Pairing of 5 active spin-½ fermions in an evenly spaced ladder of 4-fold levels: quasi-spin bounds

The model keeps four levels at ε = 0, 1, 2, 3 (in model units), with room for 2, 2, 2, 2 time-reversed pairs. Of the 5 spin-½ fermions, one in level 2 stays unpaired (seniority 1), and its fixed energy 1 is left out. With p_j pairs in level j, and S₊ = Σ S_j₊ creating a pair in any state,
H = 2 p₂ + 4 p₃ + 6 p₄ − G S₊S₋, G = 0.6.
Bound the lowest energy E in this sector.

Bounds are rounded outwards (lower ones down, upper ones up), and the terms that go into them to the safe side. Gaps come from the printed numbers, unless stated otherwise.

Blocking leaves Ω = 2, 1, 2, 2 places for 2 pairs. The levels are quasi-spins 1, 1/2, 1, 1, with S_j₊S_j₋ = p_j(Ω_j − p_j + 1). The Fermi sea p = (2, 0, 0, 0) gives E ≤ 0 − 0.6·(2·1) = −1.2. The total quasi-spin is ≤ 7/2, so its Casimir gives S₊S₋ ≤ 2·6 = 12 and E ≥ 0 − 0.6·12 = −7.2. The state φ that attains 12 fills each level to 2/7, and has energy (2/7)·22 − 7.2 ≤ −0.914.

Schur complement. The state φ draws 2 of 7 places without replacement, so its energy variance is (2·5/6)·[108/7 − (22/7)²] ≤ 9.2518. Orthogonal to φ the quasi-spin is ≤ 5/2, so S₊S₋ ≤ 1·5 and H ≥ 0 − 0.6·5 = −3. With φ's energy rounded down, the lower root of (−0.9143 − E)(−3 − E) = 9.2518 gives E ≥ −5.173.

Cauchy–Schwarz. With weights w = 0.4, 0.195, 0.236, 0.169 of sum 1, S₊S₋ ≤ Σ S_j₊S_j₋/w_j, so H ≥ Σ f_j(p_j) with convex f_j:
f₁ = −(0.6/0.4) p(3 − p), increments −3.000, 0
f₂ = 2 p − (0.6/0.195) p(2 − p), increments −1.077
f₃ = 4 p − (0.6/0.236) p(3 − p), increments −1.085, 4.000
f₄ = 6 p − (0.6/0.169) p(3 − p), increments −1.101, 6.000
The 2 smallest increments end at −1.101 (next: −1.085) and give p = (1, 0, 0, 1), so E ≥ −3 + 0 + 0 − 1.1006 ≥ −4.101.

Two-level pieces. Write H as a sum of three pieces, each with one step of the spectrum and a share of G, so that E is at least the sum of their minima. With q pairs above level k, a piece is tridiagonal in q, for two quasi-spins that Perron–Frobenius makes maximal.
k | piece | quasi-spins | q | lowest ≥
1 | 2 q − 0.294 S₊S₋ | 1, 5/2 | 0 to 2 | −1.4752
2 | 2 q − 0.246 S₊S₋ | 3/2, 2 | 0 to 2 | −1.5886
3 | 2 q − 0.06 S₊S₋ | 5/2, 1 | 0 to 2 | −0.5077
Piece 1 has diagonal (−0.588, −0.058, 1.648) and off-diagonal −0.294·(√10, 4). Shifted by 1.4752, its pivots are 0.887, 0.443, 0.00096 > 0.
Piece 2 has diagonal (−0.984, 0.278, 2.524) and off-diagonal −0.246·(4, √18). Shifted by 1.5886, its pivots are 0.605, 0.265, 0.0039 > 0.
Piece 3 has diagonal (−0.48, 1.58, 3.88) and off-diagonal −0.06·(4, √10). Shifted by 0.5077, its pivots are 0.0277, 0.00828, 0.039 > 0.
Summing all three, E ≥ −3.572.

Barta. No off-diagonal element of H is positive, so E is at least the least local energy Hψ/ψ of any ψ > 0. With the amplitude Π x_j^p_j on each placement of the 2 pairs, Hψ/ψ = Σ 2ε_j p_j − G[2 + (Σ p_j/x_j)(Σ (Ω_j − p_j) x_j)]. For x = 1, 0.5228, 0.363, 0.2753, the five lowest of the 9 fillings p and the highest are
(0, 0, 0, 2): 12 − 0.6·(2 + 7.2649·3.2488) ≥ −3.362
(0, 0, 2, 0): 8 − 0.6·(2 + (2000/363)·3.0734) ≥ −3.360
(0, 1, 1, 0): 6 − 0.6·(2 + 4.6676·2.9136) ≥ −3.360
(2, 0, 0, 0): 0 − 0.6·(2 + 2·1.7994) ≥ −3.360
(0, 0, 1, 1): 10 − 0.6·(2 + 6.3873·3.1611) ≥ −3.315
(1, 0, 0, 1): 6 − 0.6·(2 + 4.6325·2.5241) ≥ −2.216
So E ≥ −3.362.

The projected BCS state (S₁₊ + 0.52 S₂₊ + 0.33 S₃₊ + 0.24 S₄₊)²|blocked⟩/2! has a squared norm of about 2.34, the t² coefficient of (1 + t)² (1 + 0.2704 t) (1 + 0.1089 t)² (1 + 0.0576 t)². It has ⟨p⟩ ≈ 1.37, 0.270, 0.232, 0.125 and, from unrounded values, Σ 2ε_j⟨p_j⟩ ≤ 2.22264 and ⟨S₊S₋⟩ ≥ 8.80566, so E ≤ 2.22264 − 0.6·8.80566 ≤ −3.0607. Barta's least and greatest local energies Hψ/ψ for a converged ψ > 0 (9 components, 10 ms) give −3.0710 ≤ E ≤ −3.0709, with ⟨p⟩ ≈ 1.38, 0.263, 0.228, 0.123. That upper bound is a gain of 1.8709 on the sea, of which this projected state misses 0.55%.

The column G = 0.6 gives the gap from each lower bound above to −3.0709, as a share of that gain. The other two use their own gains, and retuned, unrounded bounds.
method | G = 0.15 | G = 0.6 | G = 2.4 | time
Casimir | 1922% | 221% | 31% | <1 ms
Schur | 2387% | 112% | 1.4% | <1 ms
Cauchy–Schwarz | 1.1% | 55% | 27% | 30 ms
two-level pieces | 122% | 27% | 1.2% | 20 ms
Barta | 74% | 16% | 0.57% | 10 ms